Hydrogen in a slit ball with a harmonic potential: Temple and Lehmann bounds

In atomic units, H = −½∇² − 1/r + 0.03125r² acts in the 3D continuum region r < 2, 0 < φ < 2π, with ψ = 0 at r = 2 and ψ = 0 on the flat part of the boundary. The wave function is regular at r = 0. Enclose E, the lowest level with the angular factor (sin θ)^(1/2) sin(φ/2). Levels are counted within that sector.

Bounds, including intermediate ones, are rounded outwards (lower ones down, upper ones up). Gaps and percentages come from the printed numbers.

If E < ρ ≤ E₂, the second level, then (H − E)(H − ρ) ≥ 0. That gives Temple's E ≥ ⟨H⟩ − variance/(ρ − ⟨H⟩) whenever ⟨H⟩ < ρ. The term 0.03125r² is at least 0. Removing the wall at r = 2 lowers every level, to the Coulomb level n = 1/2 + 2 = 5/2, so E₂ ≥ −1²/(2·2.5²) = −0.08000. A share 0.19 of the kinetic energy holds −1/r above its level n = 3/2, −(2/9)/0.19. The other 0.81 sees the empty cavity, whose second level exceeds 6.152, so E₂ ≥ 0.81·6.152 − (2/9)/0.19 ≥ 3.813. The tangent 1/r ≤ (7/32)/r² + 8/7 turns the empty cavity's Bessel order 1 into 3/4. That function's second positive zero exceeds 6.652, so E₂ ≥ 6.652²/8 − 8/7 ≥ 4.388. Rounding down, take ρ = 4.3.

The angular factor is an eigenfunction of the angular Laplacian with eigenvalue −3/4. Put r = 2x and write the radial function as r^(1/2) f(x). On 0 < x < 1,
  Hf = [−x f″ − 3f′ − (4 − x³)f]/(8x).
The measure is x³ dx, and f needs f(1) = 0. The first three basis functions are
  f₁ = 1 − x,  Hf₁ = −(1/8)/x + 1/2 + (1/8)x² − (1/8)x³
  f₂ = x − x²,  Hf₂ = −(3/8)/x + 1/2 + ½x + (1/8)x³ − (1/8)x⁴
  f₃ = x² − x³,  Hf₃ = −1 + (11/8)x + ½x² + (1/8)x⁴ − (1/8)x⁵
i, j | ⟨fᵢ, fⱼ⟩ | ⟨fᵢ, Hfⱼ⟩ | ⟨Hfᵢ, Hfⱼ⟩
1, 1 | 1/60 | 103/6720 | 4939/161280
1, 2 | 1/105 | 11/1008 | 17207/443520
2, 2 | 1/168 | 41/4032 | 1457/25344
1, 3 | 1/168 | 163/20160 | 37201/887040
2, 3 | 1/252 | 17/1980 | 372763/5765760
3, 3 | 1/360 | 1747/221760 | 895007/11531520

Alone, f₁ has ⟨H⟩ = 103/112 ≈ 0.9196 and variance 0.9917. Subtracting 0.9917/3.380 ≈ 0.2934 gives E ≥ 0.626.
The 2×2 secular equation 3456ε² − 21480ε + 14945 = 0 has roots 0.79830 and 5.4170 (rounded up), so E ≤ 0.79830. Lehmann's vector, which maximizes the Temple bound, is near
  f = 18f₁ − 11f₂ = 18 − 29x + 11x²,
  Hf = (15/8)/x + 7/2 − (11/2)x + (9/4)x² − (29/8)x³ + (11/8)x⁴,
with ⟨H⟩ = 37801/47352 ≈ 0.798298 and variance 0.007672. Subtracting 0.007672/3.502 ≈ 0.002191 gives E ≥ 0.79610.
The 3×3 secular equation 46464ε³ − 900768ε² + 3842678ε − 2516489 = 0 has roots 0.79802, 4.9915 and 13.597 (rounded up), so E ≤ 0.79802. Lehmann's vector is near
  f = 7f₁ − 3f₂ − f₃ = 7 − 10x + 2x² + x³,
  Hf = (1/4)/x + 3 − (23/8)x + (3/8)x² − (5/4)x³ + (1/4)x⁴ + (1/8)x⁵,
with ⟨H⟩ = 73275/91696 ≈ 0.799108 and variance 0.006899. Subtracting 0.006899/3.501 ≈ 0.001971 gives E ≥ 0.79713.

More polynomials close the gap, which is given relative to Δ = E₂ − E ≈ 4.06:
functions | Ritz upper | Temple with Ritz's vector | Lehmann lower | gap/Δ | seconds
1 | 0.92 | 0.62 | 0.62 | 0.074 | 0.002
2 | 0.7983 | 0.7961 | 0.7961 | 5.4e-4 | 0.002
3 | 0.79802 | 0.79596 | 0.79723 | 1.9e-4 | 0.003
4 | 0.7978336 | 0.7978297 | 0.7978319 | 4.2e-7 | 0.004
6 | 0.7978334022 | 0.7978333959 | 0.7978333994 | 6.9e-10 | 0.007

The lower bound that each floor gives, with three functions (the last is min Hψ/ψ for a polynomial with one node):
floor | ρ | Lehmann
free atom | −0.08 | no bound
shared kinetic energy | 3.813 | 0.796895
inverse-square tangent | 4.388 | 0.797300
local energy | 4.85 | 0.797707
At ρ = 4.3, raising the lower bound from 0.79723 to 0.7978333994 closes 76% of the 3-function gap.

The sector's lowest level of H + g/r is concave in g, with slope ⟨1/r⟩. Local-energy bounds put it above 0.9106 at g = 0.1, above 0.6838 at g = −0.1 and below 0.7979 at g = 0. The two chords give 1.127 ≤ ⟨1/r⟩ ≤ 1.141.